Certifying the spin gap of 1,4-naphthoquinodimethane in the Hubbard model

The molecule is C₁₂H₁₀, with the SMILES C=C1C=CC(=C)C2=CC=CC=C12. Its 12 carbons, numbered in that order, have one π orbital each, and the 13 bonds are 1–2–3–4–5–6, 7–8–9–10–11–12, 2–12, 5–7 and 7–12. The Hamiltonian is H = −Σ tᵢⱼhᵢⱼ + U Σ nᵢ↑nᵢ↓, where hᵢⱼ = Σσ (c†ᵢσ cⱼσ + h.c.) hops along a bond. The hopping tᵢⱼ is 1.1 on 1–2, 3–4 and 5–6, 0.9 on 2–3, 2–12, 4–5 and 5–7, and 1 on the other bonds, with U = 2.

For 12 π electrons in this finite lattice model, E(S) is the lowest energy with total spin S. Which spin lies lowest, and by how much?

Bounds are rounded outwards (lower ones down, upper ones up). Gaps and percentages come from the rounded numbers.

The Hückel levels are ±2.332, ±1.712, ±1.558, ±1.033, ±0.887 and ±0.467, so 12 free electrons close a shell below a gap of 0.934. Atom by atom, the frontier orbitals are (0.52, 0.22, −0.32, −0.32, 0.22, 0.52, −0.21, −0.09, 0.17, 0.17, −0.09, −0.21) at −0.467 and (0.52, −0.22, −0.32, 0.32, 0.22, −0.52, 0.21, −0.09, −0.17, 0.17, 0.09, −0.21) at 0.467. Atoms 1, 3, 5, 8, 10 and 12 form one sublattice, against six in the other, so Lieb's theorem gives S = 0, but not the size of the gap. The table has the first four of the seven possible spins.

S | multiplets | free electrons | E(S) ≤ (Lanczos vector)
0 | 226,512 | −15.98 | −10.871
1 | 382,239 | −15.04 | −10.195
2 | 196,625 | −13.27 | −8.963
3 | 44,044 | −11.20 | −7.448

The trial states suggest Δ = E(1) − E(0) ≈ 0.676, but a positive lower bound on Δ needs a lower bound on E(1) above −10.871. We minimize ⟨H⟩ over moments for which ⟨A†B⟩ is a positive semidefinite matrix, and verify the dual solution in interval arithmetic. The sector enters as ⟨A†Z⟩ = 0 for Z = Σnᵢ − 12 and the total Sᶻ − S and S⁺, which annihilate a multiplet's top state. Moments are averaged over particle–hole conjugation and the symmetry (1↔6, 2↔5, 3↔4, 7↔12, 8↔11, 9↔10). Rung 0 draws A and B from 1, cᵢσ, nᵢ, nᵢ↑nᵢ↓, cᵢ↑cᵢ↓ and the spins Sᵢ, and each later rung adds a family, all together with adjoints, spin-rotated images and i ↔ j.

rung | added | moments | seconds | E(0) ≥ | E(1) ≥ | Δ ≥ | Δ ≤
0 | – | 171 and 294 | 0.2 | −15.979 | −15.045 | −4.174 | 5.784
1 | nᵢ↓cᵢ↑ on the 12 atoms | 222 and 396 | 0.2 | −11.311 | −10.783 | 0.088 | 1.116
2 | Sᶻᵢcⱼ↑ + S⁻ᵢcⱼ↓ on the 13 bonds | 426 and 826 | 0.9 | −11.058 | −10.469 | 0.402 | 0.863
3 | Sᶻᵢcₖ↑ + S⁻ᵢcₖ↓ on the 18 pairs i, k two bonds apart | 954 and 1918 | 7.0 | −10.979 | −10.408 | 0.463 | 0.784
4 | c†ᵢσ cⱼσ′ and cᵢσ cⱼσ′ on the 13 bonds | 1223 and 2474 | 14 | −10.975 | −10.399 | 0.472 | 0.780
5 | c†ⱼ↓cᵢ↑cᵢ↓ on the 13 bonds | 1688 and 3456 | 29 | −10.960 | −10.360 | 0.511 | 0.765

Rung 1 is the first to prove Δ > 0, and the last bracket is 38% as wide as the expected gap. For the other spins, rung 1 without the condition on S⁺ gives E(S) ≥ −9.605 for all S ≥ 2. So the ground state is a singlet, and these bounds put every other spin at least 0.511 higher. The differences of each rung's two lower bounds, 0.528, 0.589, 0.571, 0.576 and 0.600 from rung 1 on, are only estimates. At rung 3, a rotation-invariant mixture with only ⟨S²⟩ ≥ 2 has 954 moments and gives E(1) ≥ −10.976, a loss of 0.568. Keeping Sᶻ = 1 but dropping the condition on S⁺ gives −10.408, with no loss at these digits.

Some uncertified moments at rung 5, beside the symmetry-averaged trial states', are:

moment | S = 0, optimum | S = 0, trial | S = 1, optimum | S = 1, trial
⟨Sᶻ₁⟩ | 0.000 | 0.000 | 0.290 | 0.324
⟨Sᶻ₂⟩ | 0.000 | 0.000 | 0.019 | 0.016
⟨Sᶻ₃⟩ | 0.000 | 0.000 | 0.095 | 0.104
⟨Sᶻ₇⟩ | 0.000 | 0.000 | 0.043 | 0.036
⟨Sᶻ₈⟩ | 0.000 | 0.000 | 0.021 | 0.001
⟨Sᶻ₉⟩ | 0.000 | 0.000 | 0.032 | 0.019
⟨h₁₂⟩ | 1.552 | 1.591 | 1.116 | 1.070
⟨h₂₃⟩ | 0.738 | 0.711 | 1.017 | 1.068
⟨h₂,₁₂⟩ | 0.693 | 0.661 | 0.869 | 0.867
⟨h₃₄⟩ | 1.603 | 1.621 | 1.241 | 1.204
⟨h₇₈⟩ | 1.189 | 1.199 | 1.107 | 1.109
⟨h₇,₁₂⟩ | 1.127 | 1.147 | 0.998 | 1.028
⟨h₈₉⟩ | 1.269 | 1.278 | 1.285 | 1.338
⟨h₉,₁₀⟩ | 1.228 | 1.239 | 1.148 | 1.146
electrons per orbital at −0.887 | 1.913 | 1.927 | 1.855 | 1.907
electrons per orbital at −0.467 | 1.837 | 1.870 | 1.123 | 1.041
electrons per orbital at 0.467 | 0.163 | 0.130 | 0.877 | 0.959
electrons per orbital at 0.887 | 0.088 | 0.073 | 0.145 | 0.093

For other values of U the first rungs give these lower bounds on Δ.

U | E(0) ≤ | E(1) ≤ | difference | rung 1 | rung 2 | rung 3 | rung 4
1 | −13.202 | −12.418 | 0.784 | 0.569 | 0.679 | 0.706 | 0.711
4 | −7.489 | −6.978 | 0.511 | −0.612 | −0.038 | 0.108 | 0.117
8 | −4.256 | −3.979 | 0.277 | −0.861 | −0.270 | −0.056 | −0.052
16 | −2.214 | −2.075 | 0.139 | −0.576 | −0.194 | −0.026 | −0.025